The order of the low levels of BeLiHe⁷⁺ (line with spacings R and 2R, R = 0.8 bohr)

Two electrons move in the continuum around fixed nuclei: He, Be and Li lie on a line in that order, with spacings R and 2R, where R = 0.8. In atomic units Ĥ = h₁ + h₂ + 1/r₁₂, with h = −∇²/2 − 2/r_He − 4/r_Be − 3/r_Li. Energies omit the nuclear repulsion, 8/0.8 + 12/1.6 + 6/2.4 = 20. The point group is C∞v, of whose rotations about the z axis only multiples of 45° are used to sort the states. Levels are numbered 1¹Σ⁺, 2¹Σ⁺, … in each sector. How much of their order can be proved?

Bounds are rounded outwards (lower ones down, upper ones up). Gaps come from the printed numbers.

The states of h below −2.1 are counted by the eigenvalues above 1 of its Birman–Schwinger kernel. Expanding that in 1950 Sturmians, with a bound on the rest, shows that eigenvalue number 26 is at most 0.975, so there are only 25: 9×σ + 5×π + 2×δ + φ. Gaussian orbitals |i⟩ approximate those, and 4×σ + 2×π more allow for correlation. Bounds on their residuals prove h ≥ Σ eᵢ|i⟩⟨i| − 2.1(1 − P), where P projects on all 33. These are the main ones used below, with their radius about the centre of charge, their mean inverse distance from each kind of centre (which shows where they sit) and their e:

orbital | √⟨r²⟩ | ⟨1/r_He⟩ | ⟨1/r_Be⟩ | ⟨1/r_Li⟩ | e
1σ | 0.588 | 1.34 | 3.96 | 0.61 | −12.428
2σ | 1.26 | 0.51 | 0.72 | 2.81 | −7.949
3σ | 1.23 | 2.31 | 1.44 | 0.63 | −6.900
1π | 1.12 | 0.93 | 1.23 | 0.59 | −5.434
4σ | 1.2 | 0.71 | 1.26 | 1.00 | −5.025
2π | 1.6 | 0.63 | 0.71 | 0.84 | −3.974
5σ | 1.7 | 0.76 | 0.76 | 0.74 | −3.710

Without repulsion a configuration has its bare energy, the sum of its e. A state with an electron outside P is only known to lie above −12.428 − 2.1 = −14.528, a ceiling on every bound from these orbitals. Bazley's projection restores part of the repulsion: by Cauchy–Schwarz, 1/r₁₂ is at least the operator that is (Q r₁₂ Q)⁻¹ on a set Q of configurations and 0 elsewhere, so that replacement lowers every level. Here Q holds all 1089 products, and the true Ĥ in the same space gives upper bounds (31 s). Each gap is relative to the level's distance below the one-electron ion at −12.423.

level | leading configuration (uncertified) | its bare energy | lower | upper | gap
1¹Σ⁺ | (1σ)² 98% | −12.428 − 12.428 = −24.856 | −22.726 | −22.510 | 2.1%
1³Σ⁺ | 1σ 2σ 99% | −12.428 − 7.949 = −20.377 | −19.721 | −19.704 | 0.23%
2¹Σ⁺ | 1σ 2σ 98% | −12.428 − 7.949 = −20.377 | −19.703 | −19.680 | 0.32%
2³Σ⁺ | 1σ 3σ 99% | −12.428 − 6.900 = −19.328 | −18.256 | −18.220 | 0.62%
3¹Σ⁺ | 1σ 3σ 96% | −12.428 − 6.900 = −19.328 | −18.001 | −17.887 | 2.1%
1³Π | 1σ 1π 97% | −12.428 − 5.434 = −17.862 | −16.866 | −16.833 | 0.75%
1¹Π | 1σ 1π 95% | −12.428 − 5.434 = −17.862 | −16.759 | −16.688 | 1.7%
3³Σ⁺ | 1σ 4σ 98% | −12.428 − 5.025 = −17.453 | −16.587 | −16.561 | 0.63%
4¹Σ⁺ | 1σ 4σ 95% | −12.428 − 5.025 = −17.453 | −16.441 | −16.353 | 2.2%
2³Π | 1σ 2π 97% | −12.428 − 3.974 = −16.402 | −15.747 | −15.722 | 0.76%
2¹Π | 1σ 2π 95% | −12.428 − 3.974 = −16.402 | −15.730 | −15.696 | 1.0%
4³Σ⁺ | 1σ 5σ 84% | −12.428 − 3.710 = −16.138 | −15.512 | −15.485 | 0.88%
5¹Σ⁺ | 1σ 5σ 82% | −12.428 − 3.710 = −16.138 | −15.501 | −15.466 | 1.2%

The same calculation puts every other level at −15.134 or above, so exactly 5·1 + 2·2 + 4·3 + 2·6 = 33 states lie lower, counting each level's spin and spatial degeneracy. The proved order is 1¹Σ⁺ < 1³Σ⁺ < 2¹Σ⁺ < 2³Σ⁺ < 3¹Σ⁺ < 1³Π < 1¹Π < 3³Σ⁺ < 4¹Σ⁺ < {2³Π, 2¹Π} < {4³Σ⁺, 5¹Σ⁺}, with overlapping enclosures in braces.

Separate Temple–Lehmann bounds with correlated Gaussians narrow 1¹Σ⁺ to [−22.5226145, −22.5225768], 1³Σ⁺ to [−19.705084, −19.704871] and 1³Π to [−16.83902, −16.83731].

Where one configuration makes up at least half of both a triplet and a singlet of the same symmetry, the best of these enclosures test Hund's rule. The means are those of the pure configuration in each spin:

configuration | levels | ⟨r₁₂⟩ | ⟨1/r₁₂⟩ | singlet − triplet | lower level
1σ 2σ | 1³Σ⁺, 2¹Σ⁺ | 1.61, 1.59 | 0.680, 0.714 | [0.001871, 0.025084] | triplet
1σ 3σ | 2³Σ⁺, 3¹Σ⁺ | 1.05, 0.932 | 1.11, 1.49 | [0.219, 0.369] | triplet
1σ 1π | 1³Π, 1¹Π | 1.11, 1.02 | 1.07, 1.28 | [0.07831, 0.15102] | triplet
1σ 4σ | 3³Σ⁺, 4¹Σ⁺ | 1.30, 1.27 | 0.912, 1.16 | [0.120, 0.234] | triplet
1σ 2π | 2³Π, 2¹Π | 1.68, 1.68 | 0.692, 0.717 | [−0.008, 0.051] | undecided
1σ 5σ | 4³Σ⁺, 5¹Σ⁺ | 1.71, 1.70 | 0.730, 0.766 | [−0.016, 0.046] | undecided